Random springs in a harmonic face-centred cubic lattice: the zero-point energy

Atoms of mass 1 on an infinite face-centred cubic lattice move in three dimensions. A spring along the unit vector d costs ½K(d·(x_i − x_j))², with K = 1 to first neighbours (6 springs per atom). Independently, with probability 2/3, each spring has its stiffness multiplied by 9.
Bound the quantum ground-state energy per atom, e, with ħ = 1.

Bounds and ranges, including those in percent, are rounded outwards (lower ends down, upper ends up). Gaps and other percentages come from the printed bounds.

Let ξ = 1 or 9 be the factor on a spring's stiffness, so that ξ_k = ⟨ξᵏ⟩ = 19/3, 163/3, 1459/3, 13123/3. With D the force-constant matrix in mass-weighted coordinates, e = ½ tr √D per atom. This is 2.8920 to 2.8927 if every ξ = 1, and 8.6761 to 8.6779 if every ξ = 9. It is jointly concave in the ξ's and, as a trace norm, jointly convex in their square roots. By Jensen's inequality, the uniform crystal with ξ = 19/3 gives e ≤ 7.280, and that with ξ = 49/9 = ⟨√ξ⟩² gives e ≥ 6.748. The latter is also the energy of two pure domains, up to rounding.

At most μ₀ = 3 modes per atom can have ω > 0. The moments μ_k = tr Dᵏ per atom are sums over closed walks on the springs. Staying on one has the weight K(1/m_i + 1/m_j), and stepping to another at the same atom ±K/m times the cosine of their angle. Using one spring j times brings a factor ξ_j:
μ₁ = 12ξ₁ = 76
μ₂ = 24ξ₂ + 36ξ₁² = 2748
μ₃ = 48ξ₃ + 216ξ₁ξ₂ + 78ξ₁³ = 1057382/9
μ₄ = 96ξ₄ + 576ξ₁ξ₃ + 306ξ₂² + 1020ξ₁²ξ₂ + 111ξ₁⁴ = 148472239/27

Now 2e sums ω over the modes, and μ_k sums ω²ᵏ. By Hölder's inequality, e ≤ ½√(μ₀μ₁) ≤ 7.550 and e ≥ ½√(μ₁³/μ₂) ≥ 6.319. Polynomials that are nonnegative for ω ≥ 0 and have no odd power beyond ω, summed over the modes, do better:
(ω − 4)²(ω − 7)²(ω² + 22ω + 149) = ω⁶ − 158ω⁴ + 13605ω² − 74536ω + 116816 ≥ 0, so 149072e ≤ 116816μ₀ + 13605μ₁ − 158μ₂ + μ₃, or e ≤ 7.163.
ω(ω − 4)²(ω − 7)²(149ω³ + 3278ω² + 25589ω + 74536) = 149ω⁸ − 20154ω⁶ + 987029ω⁴ − 25852400ω² + 58436224ω ≥ 0, so 116872448e ≥ 25852400μ₁ − 987029μ₂ + 20154μ₃ − 149μ₄, or e ≥ 6.852.

Such polynomials with n double roots need the moments up to μ_2n, and the best roots are Gauss nodes. The moments are exact, from an expansion in the fluctuations of ξ with the listed number of terms.
n | μ_2n/μ_(2n−1) | terms | e ≥ | e ≤ | gap/upper bound | seconds from n − 1 to n
2 | 46.8 | 3567 | 6.869 | 7.152 | 4.0% | 0.01
3 | 51.3 | 77337 | 7.001 | 7.101 | 1.4% | 0.4
4 | 53.7 | 1607409 | 7.047 | 7.089 | 0.59% | 9
In all, 7.047 ≤ e ≤ 7.089.

The random mixture lies 4.4% to 5.1% above two pure domains. At other probabilities, with n = 3:
probability | μ₁ | μ₂ | e ≥ | e ≤ | excess over domains
0.1 | 21.6 | 332.64 | 3.505 | 3.632 | 0.9% to 4.7%
0.25 | 36 | 828 | 4.489 | 4.652 | 3.4% to 7.3%
0.5 | 60 | 1884 | 6.053 | 6.192 | 4.6% to 7.1%
0.75 | 84 | 3228 | 7.442 | 7.524 | 2.9% to 4.1%
0.9 | 98.4 | 4172.64 | 8.183 | 8.240 | 1.0% to 1.8%